A two-dimensional acceptor with heavy–light hole mixing

In effective atomic units H = ½p² + 0.2[(p_x² − p_y²)σ_x + 2p_xp_yσ_y] − ½σ_z − 1/r, with Pauli matrices σ for the two hole subbands. Enclose E, the second level with F_z = L_z + σ_z = 2, in the 2D continuum.

Bounds are rounded outwards (lower ones down, upper ones up), and each ε up to which W ≥ 0 is proved is rounded down. Gaps and percentages come from the printed numbers.

The bands' inverse masses are 0.6 and 1.4. At p = 0 the states σ_z = 1, −1 have energies −0.5 and 0.5, so the lowest edge is E₀ = −0.5. The kinetic energy is ½p·Gp for a 4×4 matrix G, whose symmetric choice has eigenvalues 0.2, 1 (×2) and 1.8. The momenta commute, so 0.4iε_abσ_z can be added to G_ab for free, which makes them 0.6 (×3) and 2.2.

The kinetic energy is at least 0.3p², and the sector's second Coulomb level has n = 5/2, so E ≥ −1/(2·0.6·2.5²) − 0.5 ≥ −0.63334.

To prove E ≥ ε, show that H − ε has at most one negative eigenvalue. For a share t of the kinetic energy, write H − ε = [t(p² + λ²)/2 − 1/r] + W. The bracket is diagonal in the Sturmians, which are Coulomb functions with the common exponent λ and ⟨1/r⟩ = 1. Its entries are tλn − 1, with n = radial nodes + |m| + ½, so only the first few are negative. W is a sum of squares ‖Xψ‖². Projecting each Xψ on a few Sturmians can only lower it, and leaves a finite matrix (Bazley–Fox).

Take t = 0.59, λ = 0.6 and ε = −0.60621, so that W = ½p·(G − 0.59)p + diag(0.00001, 1.00001). Drop the last term, which is positive. Let c₁ to c₈ be ψ's coefficients on (n, m, spin) = (3/2, 1, ↑), (5/2, 1, ↑), (7/2, 1, ↑), (7/2, 3, ↓), (9/2, 1, ↑), (9/2, 3, ↓), (11/2, 1, ↑), (11/2, 3, ↓). The bracket is nonnegative on all others, and on these it gives
  −0.469c₁² − 0.115c₂² + 0.239c₃² + 0.239c₄² + 0.593c₅² + 0.593c₆² + 0.947c₇² + 0.947c₈².
Projected on n ≤ 9/2, the term in p·(G − t)p adds
  0.1793(c₁ + 0.5103c₂ − 0.1660c₃ − 1.482c₄ − 0.2755c₅ − 0.7200c₆ − 0.1500c₇ − 0.3200c₈)²
  + 0.2174(c₂ + 0.4748c₃ + 0.1196c₄ − 0.5399c₅ − 1.411c₆ − 0.2939c₇ − 0.6271c₈)²
  + 0.2065(c₃ + (8√15/123)c₄ + 0.01638c₅ + 0.006040c₆ − 0.6191c₇ − 1.321c₈)²
  + 0.02016(c₄ + 0.2905c₆ − 0.04374c₈)²
  + 0.007804(c₅ + (40√7/287)c₆ + (√6/3)c₇ + (80√7/287)c₈)²
  + 0.01822(c₆ + (1/2)c₈)²
  + 0.001500(c₇)²
  + 0.01328(c₈)².
The sum has the diagonal −0.290, 0.149, 0.499, 0.669, 0.678, 1.14, 1.06, 1.43. Eliminating c₈ down to c₁ gives the pivots 1.43, 1.02, 1.09, 0.639, 0.644, 0.389, 0.0048, −0.515. With only one negative pivot, E ≥ −0.60621.

Now every square is projected on n ≤ N + 1. The upper bound is Rayleigh–Ritz's on n ≤ N, with its own λ, and both are checked in interval arithmetic.
N | functions | λ | t | lower | upper | gap/binding | seconds, given λ
5/2 | 2 | 0.6 | 0.59 | −0.607 | −0.5800 | 0.32 | 0.03
7/2 | 4 | 0.65 | 0.44 | −0.596 | −0.5802 | 0.19 | 0.03
11/2 | 8 | 0.8 | 0.26 | −0.5864 | −0.58393 | 0.029 | 0.03
15/2 | 12 | 0.8 | 0.26 | −0.58519 | −0.58464 | 0.0065 | 0.03
21/2 | 18 | 1 | 0.16 | −0.584890 | −0.584816 | 8.7e-4 | 0.02
29/2 | 26 | 1.2 | 0.11 | −0.5848458 | −0.5848340 | 1.4e-4 | 0.03
41/2 | 38 | 1.5 | 0.075 | −0.5848377 | −0.58483598 | 2.0e-5 | 0.03
57/2 | 54 | 1.5 | 0.075 | −0.58483649 | −0.584836195 | 3.5e-6 | 0.03
81/2 | 78 | 2 | 0.042 | −0.584836245 | −0.584836218 | 3.2e-7 | 0.05
The binding energy obeys 0.084836218 ≤ E₀ − E ≤ 0.084836245, and relative gaps use its lower end. The earlier lower bounds fall short of the best upper one by 57% (heaviest mass) and 25% (the worked projection).

At N = 41/2 and λ = 1.5, a small t leaves more Sturmians with tλn < 1, and a large t makes W ≥ 0 fail sooner:
t | 1/(tλ) | W ≥ 0 is proved up to ε = | lower
0.007 | 95.2 | −0.50788 | none found
0.02 | 33.3 | −0.52250 | none found
0.04 | 16.7 | −0.54500 | −0.5848380
0.075 | 8.89 | −0.58438 | −0.5848377
0.14 | 4.76 | −0.65750 | −0.6576

The best Ritz function's moments (uncertified) are ⟨1/r⟩ ≈ 0.177, ⟨r⟩ ≈ 8.38, ⟨p²⟩ ≈ 0.200 and ⟨σ_z⟩ ≈ 0.993. The weights of abs(m) = 1 and 3 are 0.99635 and 0.00365.

Other levels, bounded the same way:
sector | level | lower | upper | level − E ≥ | ≤
F_z = 1 | 1 | −2.76633 | −2.76605 | −2.18150 | −2.18121
F_z = 0 | 1 | −0.743156 | −0.743148 | −0.158320 | −0.158311
F_z = −1 | 1 | −1.85977 | −1.85934 | −1.27494 | −1.27450
F_z = 2 | 1 | −0.735798 | −0.735796 | −0.150962 | −0.150959

Varying the coefficient of −σ_z:
coefficient of −σ_z | E₀ | binding at least | at most
0 | 0 | 0.101515 | 0.101518
0.25 | −0.25 | 0.087813 | 0.087816
0.5 | −0.5 | 0.084836 | 0.084837
1 | −1 | 0.082775 | 0.082778
2 | −2 | 0.081517 | 0.081520